Ground-state energy of soft matter in 4 dimensions with the flat-topped repulsion exp(−r³)

Identical classical particles lie in 4 dimensions at mean density 1, with the pair energy v(r) = exp(−r³). They may coincide. Bound e₀, the infimum of the energy per particle e over all periodic configurations, with any cell and any number of particles in it.

Bounds are rounded outwards (lower ones down, upper ones up). Unless stated otherwise, gaps come from the printed bounds.

Poisson summation gives, for any smooth and rapidly falling radial h,
e = [ĥ(0) − h(0)]/2 + ½ Σ n (v − h)(r) + ½ Σ m ĥ(k),
where n is the mean number of partners at distance r, m ≥ 0 is the Bragg intensity at |k| > 0 (1 for each reciprocal vector of a lattice), and transforms use exp(−2πik·x). The first term is Cohn and Kumar's bound if h ≤ v and ĥ ≥ 0. Numerically v̂(0) = 5.876, and v̂ dips to −0.054 at k = 0.92, so h = v isn't allowed. The D₄ crystal has its first Bragg shell at 1.189, and putting that at the dip would take (1.189/0.92)⁴ = 2.8 particles per site.

The best trial crystal from a wider scan, and four of its rivals, with each pair on a site costing v(0) = 1. Both v and e use the unrounded r, and e covers all shells, with the tail bounded.
crystal | per site | first three r (n) on other sites | v(r) | e, at most
D₄ | 3 | 1.565 (72), 2.213 (72), 2.711 (288) | 0.0216, 1.95×10⁻⁵, 2.2×10⁻⁹ | 1.7794
A₄ | 3 | 1.522 (60), 2.152 (90), 2.636 (180) | 0.0294, 4.67×10⁻⁵, 1.1×10⁻⁸ | 1.885
A₄* | 3 | 1.439 (30), 1.763 (60), 2.276 (60) | 0.0507, 0.00417, 7.58×10⁻⁶ | 1.886
D₄ | 4 | 1.682 (96), 2.378 (96), 2.913 (384) | 0.00859, 1.44×10⁻⁶, 1.8×10⁻¹¹ | 1.913
D₄ | 2 | 1.414 (48), 2 (48), 2.449 (192) | 0.0591, 0.000335, 4.14×10⁻⁷ | 1.927

A certificate of degree 3. With x = 0.6πr² and y = πk²/0.6, the transform takes x, x², x³ times e⁻ˣ to 2 − y, 6 − 6y + y², 24 − 36y + 12y² − y³ times 0.6^(−2) e⁻ʸ. So
h = (0.999 + 0.164x + 0.17x² − 0.0329x³) e⁻ˣ has
ĥ = 0.6^(−2) (1.5574 + 0.0004y − 0.2248y² + 0.0329y³) e⁻ʸ.
Interval arithmetic proves h ≤ v and ĥ ≥ 0. It's nearly tight at r = 0 (v = 1.000, h = 0.9990), r = 1.62 (v = 0.01424, h = 0.01412) and k = 0.93 (ĥ = 0.00014). With ĥ(0) = 4.3261 it gives e₀ ≥ 1.66.

Higher degrees, verified in the same way, with the best of five widths. Gaps are relative to the correlation energy, 1.159, by which the upper bound undercuts the 2.938 of uncorrelated particles. The shells (uncertified) are the first with a weight over 0.001 in the relaxed optimum, the cheapest n, m ≥ 0 that obey Poisson's formula to that degree. No configuration need have them.
degree | x/πr² | r (n) | k (m) | lower bound | gap | seconds (for that width)
3 | 0.6 | 0 (2.04), 1.622 (92.9) | 0.931 (30.6) | 1.672 | 9.3% | 0.04
7 | 0.6 | 0 (1.98), 1.586 (80.2), 2.55 (303) | 0.918 (26.9), 1.475 (101) | 1.7355 | 3.8% | 0.05
15 | 0.6 | 0 (1.97), 1.581 (78.6), 2.486 (229) | 0.917 (26.4), 1.442 (77.1) | 1.7429 | 3.1% | 0.07
27 | 0.6 | 0 (1.97), 1.581 (78.6), 2.482 (225) | 0.917 (26.4), 1.44 (75.8) | 1.7432 | 3.1% | 0.1
41 | 1.2 | 0 (1.97), 1.581 (78.5), 2.482 (225) | 0.917 (26.4), 1.44 (75.7) | 1.7432 | 3.1% | 0.2
So 1.7432 ≤ e₀ ≤ 1.7794.

The gap, from unrounded values, shell by shell in the best trial state:
shell | n or m | share of gap
r = 0 | 2 | under 0.1%
r = 1.565 | 72 | 2.5%
r = 2.213 | 72 | 38.7%
k = 0.904 | 24 | 5.3%
k = 1.278 | 24 | 38.9%
k = 1.565 | 96 | 6.8%
Farther shells supply 7.8%.

The last h also proves e₀ ≥ 2.2432ρ − 0.5 at every density ρ. If no two particles are closer than r₀, h ≤ v is only needed beyond it, and degree 41 gives e ≥ 1.7465 for r₀ = 0.05, e ≥ 1.7560 for r₀ = 0.1 and e ≥ 1.7914 for r₀ = 0.2. So no configuration that keeps all particles 0.2 apart can reach e₀.